An electron and a repulsive charge in a spherical cavity: Temple and Lehmann bounds

In effective atomic units, H = −½∇² + 1/r acts in the 3D continuum region r < 1, with ψ = 0 at r = 1. Enclose E, the second level with ℓ = 0. Levels are counted within that sector.

Bounds, including intermediate ones, are rounded outwards (lower ones down, upper ones up). Gaps and percentages come from the printed numbers.

If E < ρ ≤ E₃, the third level, then (H − E)(H − ρ) ≥ 0. That gives Temple's E ≥ ⟨H⟩ − variance/(ρ − ⟨H⟩) whenever ⟨H⟩ < ρ. Since 1/r ≥ 1, and the third level without it is at least 44.41, E₃ ≥ 45.41. Rounding down, take ρ = 45.

Put r = x and write the radial function as f(x). On 0 < x < 1,
  Hf = [−x f″ − 2f′ + 2f]/(2x).
The measure is x² dx, and f needs f(1) = 0. The first four basis functions are
  f₁ = 1 − x,  Hf₁ = 2/x − 1
  f₂ = x − x²,  Hf₂ = −1/x + 4 − x
  f₃ = x² − x³,  Hf₃ = −3 + 7x − x²
  f₄ = x³ − x⁴,  Hf₄ = −6x + 11x² − x³
i, j | ⟨fᵢ, fⱼ⟩ | ⟨fᵢ, Hfⱼ⟩ | ⟨Hfᵢ, Hfⱼ⟩
1, 1 | 1/30 | 1/4 | 7/3
1, 2 | 1/60 | 7/60 | 3/4
2, 2 | 1/105 | 1/12 | 6/5
1, 3 | 1/105 | 1/15 | 37/60
2, 3 | 1/168 | 5/84 | 17/15
3, 3 | 1/252 | 41/840 | 55/42
1, 4 | 1/168 | 3/70 | 17/30
2, 4 | 1/252 | 37/840 | 153/140
3, 4 | 1/360 | 5/126 | 233/168
4, 4 | 1/495 | 29/840 | 281/180

The 2×2 secular equation ε² − 32ε + 182 = 0 has roots 7.3977 and 24.603 (rounded up), so E ≤ 24.603. Lehmann's vector, which maximizes the Temple bound, is near
  f = f₁ − 2f₂ = 1 − 3x + 2x²,
  Hf = 4/x − 9 + 2x,
with ⟨H⟩ = 49/2 ≈ 24.5 and variance 267.8. Subtracting 267.8/20.5 ≈ 13.1 gives E ≥ 11.4.
The 3×3 secular equation 2ε³ − 175ε² + 3892ε − 19824 = 0 has roots 7.2760, 24.406 and 55.819 (rounded up), so E ≤ 24.406. Lehmann's vector is near
  f = 3f₁ − 4f₂ − 3f₃ = 3 − 7x + x² + 3x³,
  Hf = 10/x − 10 − 17x + 3x²,
with ⟨H⟩ = 1219/50 ≈ 24.38 and variance 247.06. Subtracting 247.06/20.62 ≈ 12.0 gives E ≥ 12.3.
The 4×4 secular equation ε⁴ − 192ε³ + 10944ε² − 204612ε + 980430 = 0 has roots 7.2747, 22.824, 55.494 and 106.41 (rounded up), so E ≤ 22.824. Lehmann's vector is near
  f = 4f₁ + 12f₂ − 57f₃ + 36f₄ = 4 + 8x − 69x² + 93x³ − 36x⁴,
  Hf = −4/x + 215 − 627x + 453x² − 36x³,
with ⟨H⟩ = 57651/2522 ≈ 22.859 and variance 4.845. Subtracting 4.845/22.14 ≈ 0.219 gives E ≥ 22.640.

More polynomials close the gap, which is given relative to Δ = E₃ − E ≈ 25.1:
functions | Ritz upper | Temple with Ritz's vector | Lehmann lower | gap/Δ | seconds
2 | 25 | 11 | 11 | 0.56 | 0.002
3 | 25 | 12 | 12 | 0.52 | 0.003
4 | 22.83 | 22.29 | 22.66 | 0.0068 | 0.004
5 | 22.82 | 22.41 | 22.68 | 0.0056 | 0.004
7 | 22.79542 | 22.79243 | 22.79443 | 3.9e-5 | 0.008
9 | 22.7953573 | 22.7953508 | 22.7953552 | 8.4e-8 | 0.01

The lower bound that each floor gives, with four functions (the last is min Hψ/ψ for a polynomial with two nodes):
floor | ρ | Lehmann
potential's minimum | 45.41 | 22.665
local energy | 47.8 | 22.686
At ρ = 45, raising the lower bound from 22.66 to 22.7953552 closes 80% of the 4-function gap.

Local-energy bounds on the lowest level at four values of ℓ:
ℓ | lower | upper
0 | 7.274 | 7.275
1 | 11.926 | 11.927
2 | 18.234 | 18.235
3 | 25.928 | 25.929
So E lies above the lowest levels of ℓ = 0, 1 and 2, and below every level of ℓ = 3.